Ranking seven arrangements of BeLiHe⁷⁺ at R = 0.8 bohr

Two electrons (three for doublets and quartets) move in the continuum around fixed charges Z = 4, 3 and 2. In atomic units Ĥ is the sum of h = −∇²/2 − ΣZ/r for each electron and the Coulomb energies among the electrons and among the centres. With R = 0.8, the shapes are:
(a) Li, Be and He lie on a line in that order, with spacing R (C∞v)
(b) Be, He and Li lie on a line in that order, with spacing R (C∞v)
(c) Be, Li and He lie on a line in that order, with spacing R (C∞v)
(d) He, Li and Be lie on a line in that order, with spacings R and 3R/2 (C∞v)
(e) He, Be and Li lie on a line in that order, with spacings R and 3R/2 (C∞v)
(f) Li, He and Be lie on a line in that order, with spacings R and 3R/2 (C∞v)
(g) Li, Be and He lie on a line in that order, with spacings R and 3R/2 (C∞v)
How are their lowest singlets, triplets, doublets and quartets ordered?

Bounds are rounded outwards (lower ones down, upper ones up). Widths come from the printed bounds.

Each shape's own Coulomb energy, and certified bounds on its lowest one-electron levels, are:

shape | centres' energy | lower bounds on the levels of h
(a) | 8/0.8 + 12/0.8 + 6/1.6 = 28.75 | 1σ −14.386, 2σ −9.931, 3σ −7.334
(b) | 6/0.8 + 8/0.8 + 12/1.6 = 25 | 1σ −12.630, 2σ −10.058, 3σ −7.247
(c) | 6/0.8 + 12/0.8 + 8/1.6 = 27.5 | 1σ −13.564, 2σ −10.604, 3σ −6.746
(d) | 6/0.8 + 12/1.2 + 8/2 = 21.5 | 1σ −11.654, 2σ −10.143, 3σ −6.446
(e) | 8/0.8 + 12/1.2 + 6/2 = 23 | 1σ −13.042, 2σ −8.889, 3σ −7.114
(f) | 6/0.8 + 8/1.2 + 12/2 ≈ 20.167 | 1σ −11.234, 2σ −9.520, 3σ −6.941
(g) | 12/0.8 + 8/1.2 + 6/2 ≈ 24.667 | 1σ −13.627, 2σ −9.436, 3σ −6.759

The electrons' repulsion is positive, so filling those levels gives a lower bound, called bare. Bazley's bound restores part of the repulsion, by the Cauchy–Schwarz inequality 1/r₁₂ ≥ (Q r₁₂ Q)⁻¹ on a set Q of orbital pairs. Correlated Gaussians give the upper bound. If that lies below Bazley's bound ρ on the next level of the same symmetry (or a later one, if several are treated together), their residual, weighted by the inverse kinetic energy, gives a third lower bound (Temple and Lehmann). The lowest singlet has no node and so is totally symmetric, while for other spins the lower bounds are taken over every symmetry and Gaussians are tried in the likeliest. The leading configurations' weights are uncertified. Energies below include the centres' own, unrounded. Each enclosure's width is divided by the difference between the table's highest and lowest upper bounds, and braces group overlapping enclosures.

singlet | lowest found | bare | Bazley | best enclosure | width
(a) | ¹Σ⁺ (1σ)² 98% | −0.022 | 2.085 | [2.2442025, 2.2442867] | 0.0027%
(b) | ¹Σ⁺ (1σ)² 92% | −0.260 | 1.663 | [1.804362, 1.804607] | 0.0079%
(c) | ¹Σ⁺ (1σ)² 96% | 0.372 | 2.210 | [2.327875, 2.327990] | 0.0037%
(d) | ¹Σ⁺ (1σ)² 72% | −1.808 | −0.113 | [−0.011296, −0.010882] | 0.013%
(e) | ¹Σ⁺ (1σ)² 97% | −3.084 | −0.982 | [−0.7682461, −0.7681732] | 0.0024%
(f) | ¹Σ⁺ (1σ)² 61% | −2.302 | −0.370 | [−0.26246, −0.26133] | 0.036%
(g) | ¹Σ⁺ (1σ)² 97% | −2.588 | −0.546 | [−0.3777965, −0.3777418] | 0.0018%

So (e) < (g) < (f) < (d) < (b) < (a) < (c), with (e) the lowest of these by at least 0.3903767. Of 21 comparisons with the upper bounds, the bare bounds settle 10, Bazley's 20 and the best 21. Without the centres' energy the order is (a) < (c) < (g) < (e) < (b) < (d) < (f).

triplet | lowest found | bare | Bazley | best enclosure | width
(a) | ³Σ⁺ 1σ 2σ over 99% | 4.433 | 5.579 | [5.603808, 5.604018] | 0.0038%
(b) | ³Σ⁺ 1σ 2σ 99% | 2.312 | 3.130 | [3.141489, 3.141631] | 0.0025%
(c) | ³Σ⁺ 1σ 2σ over 99% | 3.332 | 4.419 | [4.442134, 4.442250] | 0.0021%
(d) | ³Σ⁺ 1σ 2σ over 99% | −0.297 | 0.500 | [0.5240493, 0.5241439] | 0.0017%
(e) | ³Σ⁺ 1σ 2σ over 99% | 1.069 | 1.925 | [1.944293, 1.944488] | 0.0035%
(f) | ³Σ⁺ 1σ 2σ over 99% | −0.588 | 0.026 | [0.034277, 0.034392] | 0.0021%
(g) | ³Σ⁺ 1σ 2σ over 99% | 1.603 | 2.750 | [2.771471, 2.771695] | 0.0040%

So (f) < (d) < (e) < (g) < (b) < (c) < (a), with (f) the lowest of these by at least 0.4896573. Of 21 comparisons with the upper bounds, the bare bounds settle 17, Bazley's 21 and the best 21. Without the centres' energy the order is (a) < (c) < (g) < (b) < (e) < (d) < (f).

doublet | lowest found | bare | Bazley | best enclosure | width
(a) | ²Σ⁺ | −9.953 | −5.390 | [−5.1991, −5.1643] | 1.1%
(b) | ²Σ⁺ | −10.318 | −6.603 | [−6.4226, −6.3945] | 0.89%
(f) | ²Σ⁺ | −11.822 | −8.510 | [−8.3369, −8.3041] | 1.0%

No doublet was sought for (c), (d), (e) or (g). For the others (f) < (b) < (a), with (f) the lowest of these by at least 1.8815. Of 3 comparisons with the upper bounds, the bare bounds settle 0, Bazley's 3 and the best 3. Without the centres' energy the order is (a) < (b) < (f).

quartet | lowest found | bare | Bazley | best enclosure | width
(a) | ⁴Σ⁺ | −2.901 | 0.048 | [0.0739, 0.0963] | 0.43%
(b) | ⁴Σ⁺ | −4.935 | −2.176 | [−2.1471, −2.1186] | 0.54%
(f) | ⁴Σ⁺ | −7.529 | −5.182 | [−5.1623, −5.1443] | 0.34%

No quartet was sought for (c), (d), (e) or (g). For the others (f) < (b) < (a), with (f) the lowest of these by at least 2.9972. Of 3 comparisons with the upper bounds, the bare bounds settle 2, Bazley's 3 and the best 3. Without the centres' energy the order is (a) < (b) < (f).